Symmetry sectors of hard-core bosons on a triangle with a tail

The bonds ⟨ij⟩ are 1–2, 1–3, 2–3, 3–4. N bosons, at most one to a site, have H = Σ [V nᵢnⱼ + t(bᵢ†bⱼ + bⱼ†bᵢ)]. Enclose the lowest eigenvalue E₀, and find its symmetry, for
  (a) N = 2; t = 3; V = 4
  (b) N = 2; t = 1; V = −2 on 1–2, 3–4 and −1 elsewhere
  (c) N = 2; t = 2; V = 3
  (d) N = 2; t = 3 on 1–2, 3–4 and 2 elsewhere; V = −1 on 1–2, 8 on 3–4 and 4 elsewhere

Bounds are rounded outwards (lower ones down, upper ones up), and the distance from E₀ to the levels of any other sector is rounded down.

(a) Split the 6 states by their sign under the site swap (1 2). In a sector, the amplitudes of a few configurations fix the rest, and each row below gives Hψ at one of them.

Sector (+), on 1100, 1010, 1001, 0011: [[4, 6, 0, 0], [3, 7, 3, 0], [0, 3, 3, 3], [0, 0, 6, 4]]. Each diagonal entry, less the sizes of the rest of its row, gives the start of a Gershgorin disc: −2, 1, −3, −2. So no level is below −3.

Sector (−), on 1010, 1001: [[1, 3], [3, −3]]. Its characteristic polynomial is x² + 2x − 12. The lowest root is −1 − √13 ≈ −4.6056.

So E₀ = −1 − √13 ≈ −4.6056, in sector (−). Every level of the other sector is at least 1.60 higher. A bound from the fully symmetric sector alone would have been false.

(b) Split the 6 states by their sign under the site swap (1 2).

Sector (+), on 1100, 1010, 1001, 0011: [[−2, 2, 0, 0], [1, 0, 1, 0], [0, 1, 1, 1], [0, 0, 2, −2]]. Its polynomial is x⁴ + 3x³ − 5x² − 14x + 4. At x = −2.89 − u, it is u⁴ + 8.56u³ + 19.1026u² + 6.48…u + 0.0443…, which has no zero for u ≥ 0, and at x = −2.88 it has the other sign, about −0.019. So the lowest root lies between −2.89 and −2.88.

Sector (−), on 1010, 1001: [[−2, 1], [1, −1]]. Its polynomial is x² + 3x + 1. The lowest root is −3/2 − √5/2 ≈ −2.6180.

So −2.89 ≤ E₀ ≤ −2.88, in sector (+). Every level of the other sector is at least 0.26 higher.

(c) Split the 6 states by their sign under the site swap (1 2).

Sector (+), on 1100, 1010, 1001, 0011: [[3, 4, 0, 0], [2, 5, 2, 0], [0, 2, 2, 2], [0, 0, 4, 3]]. Gershgorin's discs start at −1, 1, −2, −1. So no level is below −2.

Sector (−), on 1010, 1001: [[1, 2], [2, −2]]. Its polynomial is x² + x − 6 = (x − 2)(x + 3). The lowest root is −3.

So E₀ = −3, in sector (−). Every level of the other sector is at least 1.00 higher. A bound from the fully symmetric sector alone would have been false.

(d) Split the 6 states by their sign under the site swap (1 2).

Sector (+), on 1100, 1010, 1001, 0011: [[−1, 4, 0, 0], [2, 7, 3, 0], [0, 3, 3, 2], [0, 0, 4, 8]]. Its polynomial is x⁴ − 17x³ + 58x² + 132x − 168. At x = −2.2 − u, it is u⁴ + 25.8u³ + 199.24u² + 412.632u + 26.7616, and at x = −2.1 it is −12.5349. So the lowest root lies between −2.2 and −2.1.

Sector (−), on 1010, 1001: [[1, 3], [3, −3]]. Its polynomial is x² + 2x − 12. The lowest root is −1 − √13 ≈ −4.6056.

So E₀ = −1 − √13 ≈ −4.6056, in sector (−). Every level of the other sector is at least 2.40 higher. A bound from the fully symmetric sector alone would have been false.